Choosing moments to bound the energy of a seven-site cluster with eight bonds in the Hubbard model

The seven sites have one orbital each, and the eight bonds are 1–2–3–4–5–6, 2–4, 3–5 and 5–7. The Hamiltonian is H = −t Σ hᵢⱼ + U Σ nᵢ↑nᵢ↓, where hᵢⱼ = Σσ (c†ᵢσ cⱼσ + h.c.) hops along a bond. Here t = 1 and U = 4, so energies are in units of t.

E₀ is the lowest energy of this finite lattice model with seven electrons. Which of 11 families of constraints raise a lower bound on it most?

Bounds are rounded outwards (lower ones down, upper ones up), and in the table of candidates, shares between 1.5% and 2% are rounded down. Unless stated otherwise, gaps and percentages come from the printed numbers.

The one-electron levels are −2.789, −1.220, −0.241, 0, 1, 1.179 and 2.071, so seven free electrons leave an open shell, with one in the orbital at 0, at a total of −8.50. With the interaction, the best determinant found, with Sᶻ = 3/2, gives E₀ ≤ −3.12825, and a Lanczos vector of spin 1/2 over 1225 determinants gives E₀ ≤ −3.81300. Their difference, 0.68475, serves as the correlation energy.

A ground state chosen with total Sᶻ = ½ makes the matrix ⟨A†B⟩ positive semidefinite for A, B in any list of operators, and has ⟨A†(Σnᵢ − 7)⟩ = ⟨A†(Sᶻ − ½)⟩ = 0, so the least ⟨H⟩ under these conditions is a lower bound. The first list has 1, cᵢσ, nᵢ, nᵢ↑nᵢ↓, cᵢ↑cᵢ↓, the spins Sᵢ and their adjoints. Averaging over the four permutations of the sites that preserve H leaves 165 unknown moments, and the bound is −7.96707. No state has the optimal moments found. They make site 5 empty, single and double with probabilities p₀ = 0.000, p₁ = 1.000 and p₂ = 0.000, for which Cauchy–Schwarz limits √(⟨h₃₅⟩² + ⟨h₄₅⟩² + ⟨h₅₆⟩² + ⟨h₅₇⟩²) to √(8p₁)(√p₀ + √p₂) = 0.00, yet they have √(0.586² + 0.586² + 1.256² + 1.256²) = 1.96.

At site 2 the equations of motion are
  [c₂↑, H] = −c₁↑ − c₃↑ − c₄↑ + 4n₂↓c₂↑,
  [n₂↓c₂↑, H] = 4n₂↓c₂↑ − (n₂↓c₁↑ − S⁻₂c₁↓ + c†₁↓c₂↑c₂↓) − (n₂↓c₃↑ − S⁻₂c₃↓ + c†₃↓c₂↑c₂↓) − (n₂↓c₄↑ − S⁻₂c₄↓ + c†₄↓c₂↑c₂↓).
They suggest some of these 11 candidates, each taken together with adjoints, spin-rotated images and i ↔ j:
- Hubbard operators: nᵢ↓cᵢ↑ on the 7 sites
- spin-flip hops: c†ᵢ↑cⱼ↓ on the 8 bonds
- singlet pairs: cᵢ↑cⱼ↓ − cᵢ↓cⱼ↑ on the 8 bonds
- spin-dressed electrons: Sᶻᵢcⱼ↑ + S⁻ᵢcⱼ↓ on the 8 bonds
- charge-dressed electrons: nᵢcⱼ↑ on the 8 bonds
- pair-dressed holes: c†ⱼ↓cᵢ↑cᵢ↓ on the 8 bonds
- spin twists: Sᵢ×Sⱼ on the 8 bonds
- distant spin dressings: Sᶻᵢcₖ↑ + S⁻ᵢcₖ↓ on the 8 pairs i, k two bonds apart
- distant pairs: cᵢσ cₖσ′ on the 8 pairs i, k two bonds apart
- three-site density matrices: ρ ⪰ 0 on the 11 connected triples
- stationarity conditions: ⟨[H, A†B]⟩ = 0, true of any eigenstate, for A and B of the form cᵢ↑ or nᵢ↓cᵢ↑

Each round tries every candidate left. The table gives the share of the remaining gap that it closes, and the best is kept. A row ends when its family is kept. We stop after six rounds. Figures for sets whose bounds aren't printed use unrounded values.

candidate | round 1 | round 2 | round 3 | round 4 | round 5 | round 6
Hubbard operators | 80%
spin-flip hops | 5% | 0% | 10% | 1.5% | 1% | 1%
singlet pairs | 61% | 8% | 0% | 0% | 11% | 1.9%
spin-dressed electrons | 0% | 77%
charge-dressed electrons | 62% | 21% | 14% | 14% | 34%
pair-dressed holes | 50% | 11% | 17% | 18%
spin twists | 0% | 0% | 10% | 1% | 1% | 0%
distant spin dressings | 0% | 16% | 51%
distant pairs | 6% | 0% | 17% | 0% | 0% | 0%
three-site density matrices | 73% | 45% | 37% | 15% | 30% | 15%
stationarity conditions | 0% | 0.3% | 3% | 4% | 7% | 11%

round | added | moments | largest block | seconds for the kept set | E₀ ≥ | gap/correlation energy
1 | Hubbard operators | 233 | 14 | 0.05 | −4.62710 | 119%
2 | spin-dressed electrons | 463 | 19 | 0.2 | −4.00358 | 28%
3 | distant spin dressings | 783 | 26 | 0.7 | −3.90731 | 14%
4 | pair-dressed holes | 1160 | 35 | 1.3 | −3.89062 | 11%
5 | charge-dressed electrons | 1596 | 44 | 3.0 | −3.86390 | 7.4%
6 | three-site density matrices | 1980 | 44 | 5.6 | −3.85643 | 6.3%

The spin-dressed electrons work together with the Hubbard operators: they raise the bound by under 0.001 in round 1, but by 0.62352 in round 2. Once the Hubbard operators are in, the gain from three-site density matrices falls from 3.014 to 0.363. Leaving one family out of the final set multiplies its gap by 5.6 (Hubbard operators), 4.7 (spin-dressed electrons), 1.61 (distant spin dressings), 1.57 (pair-dressed holes), 1.25 (charge-dressed electrons) and 1.17 (three-site density matrices).

Here are some uncertified moments of the optima found, beside the symmetry-averaged trial state's. Spin correlations are left out where the energy needn't fix them yet.

moment | round 1 | round 2 | round 6 | trial state
⟨n₁⟩ | 1.012 | 1.037 | 1.045 | 1.055
⟨n₂⟩ | 0.996 | 1.021 | 1.030 | 1.034
⟨n₃⟩ | 0.989 | 0.952 | 0.924 | 0.911
⟨n₅⟩ | 0.999 | 1.006 | 1.022 | 1.026
⟨n₆⟩ | 1.007 | 1.016 | 1.027 | 1.032
⟨n₁↑n₁↓⟩ | 0.061 | 0.093 | 0.104 | 0.114
⟨n₂↑n₂↓⟩ | 0.103 | 0.122 | 0.124 | 0.125
⟨n₃↑n₃↓⟩ | 0.073 | 0.082 | 0.075 | 0.072
⟨n₅↑n₅↓⟩ | 0.128 | 0.133 | 0.140 | 0.141
⟨n₆↑n₆↓⟩ | 0.048 | 0.064 | 0.075 | 0.079
⟨h₁₂⟩ | 1.138 | 1.267 | 1.322 | 1.384
⟨h₂₃⟩ | 0.742 | 0.590 | 0.503 | 0.443
⟨h₃₄⟩ | 0.861 | 0.997 | 1.226 | 1.363
⟨h₃₅⟩ | 0.664 | 0.583 | 0.495 | 0.441
⟨h₅₆⟩ | 0.977 | 0.976 | 0.988 | 1.014
⟨S₁·S₂⟩ | – | −0.500 | −0.527 | −0.560
⟨S₂·S₃⟩ | – | −0.119 | −0.045 | −0.016
⟨S₃·S₄⟩ | – | −0.317 | −0.455 | −0.506
⟨S₃·S₅⟩ | – | −0.088 | −0.042 | −0.017

The mean occupations per one-electron orbital, each rounded on its own, are:

level | round 1 | round 2 | round 6 | trial state
−2.789 | 1.952 | 1.860 | 1.848 | 1.845
−1.220 | 1.784 | 1.797 | 1.785 | 1.770
−0.241 | 1.292 | 1.453 | 1.504 | 1.583
0.000 | 0.990 | 0.956 | 1.000 | 1.000
1.000 | 0.559 | 0.454 | 0.311 | 0.229
1.179 | 0.302 | 0.316 | 0.317 | 0.306
2.071 | 0.121 | 0.164 | 0.236 | 0.266

With the multipliers checked in interval arithmetic, the families kept give −3.85643 ≤ E₀ ≤ −3.81300. For other values of U, here is the bracket with the first list and Hubbard operators, and the share of it that one more family closes.

U | −8 | −2 | 1 | 2 | 8 | 16
E₀ ≤ | −28.162 | −12.430 | −6.930 | −5.633 | −2.147 | −1.111
E₀ ≥ | −29.190 | −12.773 | −7.009 | −5.971 | −3.107 | −1.800
spin-flip hops | 2% | 11% | 0% | 0% | 0% | 0%
singlet pairs | 0% | 0% | 0% | 7% | 9% | 11%
spin-dressed electrons | 19% | 25% | 70% | 79% | 78% | 82%
charge-dressed electrons | 41% | 42% | 53% | 35% | 18% | 15%
pair-dressed holes | 41% | 40% | 30% | 22% | 7% | 5%
spin twists | 0% | 0% | 0% | 0% | 0% | 0%
distant spin dressings | 10% | 18% | 33% | 26% | 11% | 6%
distant pairs | 0% | 0% | 0% | 0% | 0% | 0%
three-site density matrices | 64% | 52% | 43% | 56% | 45% | 48%
stationarity conditions | 4% | 5% | 2% | 1% | 1% | 1%